A four-state model of the C5–C6 π bond order in terephthalonitrile, bounded by hand

Terephthalonitrile, C₈H₄N₂, has the SMILES N#Cc1ccc(C#N)cc1, whose order numbers its heavy atoms. It is held planar, with these (y, z) in Å and their images under y → −y and z → −z: N1 (0, 3.99), C2 (0, 2.83), C3 (0, 1.40), C4 (−1.22, 0.69). Hydrogens lie on the outer bisectors, with C–H = 1.09 Å. Take the Coulomb Hamiltonian Ĥ of 8 of its 10 valence π electrons (58 electrons in all are frozen) in 8 orbitals: π₂² π₃² π₄² π₅² of Hartree–Fock (RHF) in 6-31G, and the lowest 4 of the 5 virtual π combinations closest to the STO-3G space. A is the C5–C6 π bond order, ½(u†v + v†u) summed over spin, for their atomic p_x orbitals u and v, averaged over its D₂h images. Atomic orbitals are the valence STO-3G functions, projected on all valence π orbitals, inactive ones included, and Löwdin-orthogonalized.

Keep only the RHF determinant Φ and the normalized parts π₄² → π₇² of ĤΦ, π₅ → π₈ of AΦ and π₄ π₅ → π₆ π₇ of ĤΦ. In that order, rounding defines a finite model. With rows separated by semicolons, the energy above Φ's, in 0.01 Eh, is
H = [0, 8, 0, 8; 8, 67, 0, −1; 0, 0, 47, 3; 8, −1, 3, 68],
and A = 0.6322 + 0.01B, with
B = [0, 0, 8, 0; 0, 0, 0, 0; 8, 0, −15, 0; 0, 0, 0, −25].
Enclose ⟨B⟩ in the lowest eigenvector ψ of H, whose eigenvalue is E₀. Bounds are rounded outwards.

The bounds on s² and 2sΔ, and the second proof's energy U, are rounded up before they are used. Widths and the percentage come from the printed numbers.

Without its first row and column, H has Gershgorin discs that start at 67 − 1 = 66, 47 − 3 = 44 and 68 − 1 − 3 = 64. By interlacing, its second eigenvalue is at least β = 44. The discs of B give −25 ≤ B ≤ 8. A trial vector with mean energy U and variance σ² is within an angle of ψ whose sine s obeys s² ≤ σ²/(σ² + (β − U)²). If B has mean b and variance Δ² in it, splitting ψ along and across it gives b − 2sΔ − s²(b + 25) ≤ ⟨B⟩ ≤ b + 2sΔ + s²(8 − b).

Φ itself has U = b = 0, σ² = 8² + 8² = 128 and Δ² = 8² = 64. So s² ≤ 128/(128 + 44²) ≈ 0.0621, 2sΔ ≤ 3.99, and ⟨B⟩ lies in [−6, 5].

First-order perturbation theory gives (1, −8/67, 0/47, −8/68), and 20 times that rounds to v = (20, −2, 0, −2). Then v·v = 408, Hv = (−32, 28, −6, 26) and Bv = (0, 0, 160, 50), so U = −748/408 ≈ −1.83333, σ² = 2520/408 − U² ≈ 2.8154, b = −100/408 ≈ −0.245 and Δ² = 28100/408 − b² ≈ 68.81. So s² ≤ 2.8154/(2.8154 + 45.833²) ≈ 0.00134, 2sΔ ≤ 0.608, and ⟨B⟩ lies in [−0.9, 0.4].

Correcting each entry but the first by its residual over H_ii − U gives (20, −2 − 24.3/68.8, 6/48.8, −2 − 22.3/69.8), and 5 times that rounds to v = (100, −12, 1, −12). Then v·v = 10289, Hv = (−192, 8, 11, −1) and Bv = (8, 0, 785, 300), so U = −19273/10289 ≈ −1.8731655, σ² = 37050/10289 − U² ≈ 0.092184, b = −2015/10289 ≈ −0.196 and Δ² = 706289/10289 − b² ≈ 68.61. So s² ≤ 0.092184/(0.092184 + 45.873²) ≈ 4.39×10⁻⁵, 2sΔ ≤ 0.110, and ⟨B⟩ lies in [−0.31, −0.08].

A second proof needs no gap. If H + λB − L is positive, its mean in ψ gives λ⟨B⟩ ≥ L − E₀ ≥ L − U, with U = −1.8731 from the last v. Each L is just under the lowest eigenvalue of H + λB, found numerically, at the best of 12 round λ of each sign. For λ = 0.05 and L = −1.889 that matrix is [1.889, 8, 0.4, 8; 8, 68.889, 0, −1; 0.4, 0, 48.139, 3; 8, −1, 3, 68.639]. Eliminating from the last row up, exactly but shown rounded, leaves [0.95659, 8.11655, 0.05034; 8.11655, 68.87443, 0.04371; 0.05034, 0.04371, 48.00788], then [0.95653, 8.11651; 8.11651, 68.87439], and finally 0.95653 − 8.11651²/68.87439 ≈ 4×10⁻⁵. All pivots are positive, so ⟨B⟩ ≥ (−1.889 + 1.8731)/0.05 = −0.318.

For λ = −0.05 and L = −1.867 that matrix is [1.867, 8, −0.4, 8; 8, 68.867, 0, −1; −0.4, 0, 49.617, 3; 8, −1, 3, 71.117]. Eliminating from the last row up, exactly but shown rounded, leaves [0.96707, 8.11249, −0.73747; 8.11249, 68.85294, 0.04218; −0.73747, 0.04218, 49.49045], then [0.95609, 8.11312; 8.11312, 68.8529], and finally 0.95609 − 8.11312²/68.8529 ≈ 9×10⁻⁵. All pivots are positive, so ⟨B⟩ ≤ (−1.867 + 1.8731)/(−0.05) = −0.122.

The second proof's interval is 1.2 times narrower than the first proof's best. Together they put ⟨B⟩ in [−0.31, −0.122], and this model's ⟨A⟩ in [0.6291, 0.63098]. Diagonalization (uncertified) gives E₀ = −1.8746, a second eigenvalue of 46.6 against β = 44, and ⟨B⟩ = −0.220, of whose size the width is 85%. With all ¹Ag states of these orbitals, ⟨A⟩ would be 0.609; the bounds cover neither the truncation nor the rounding.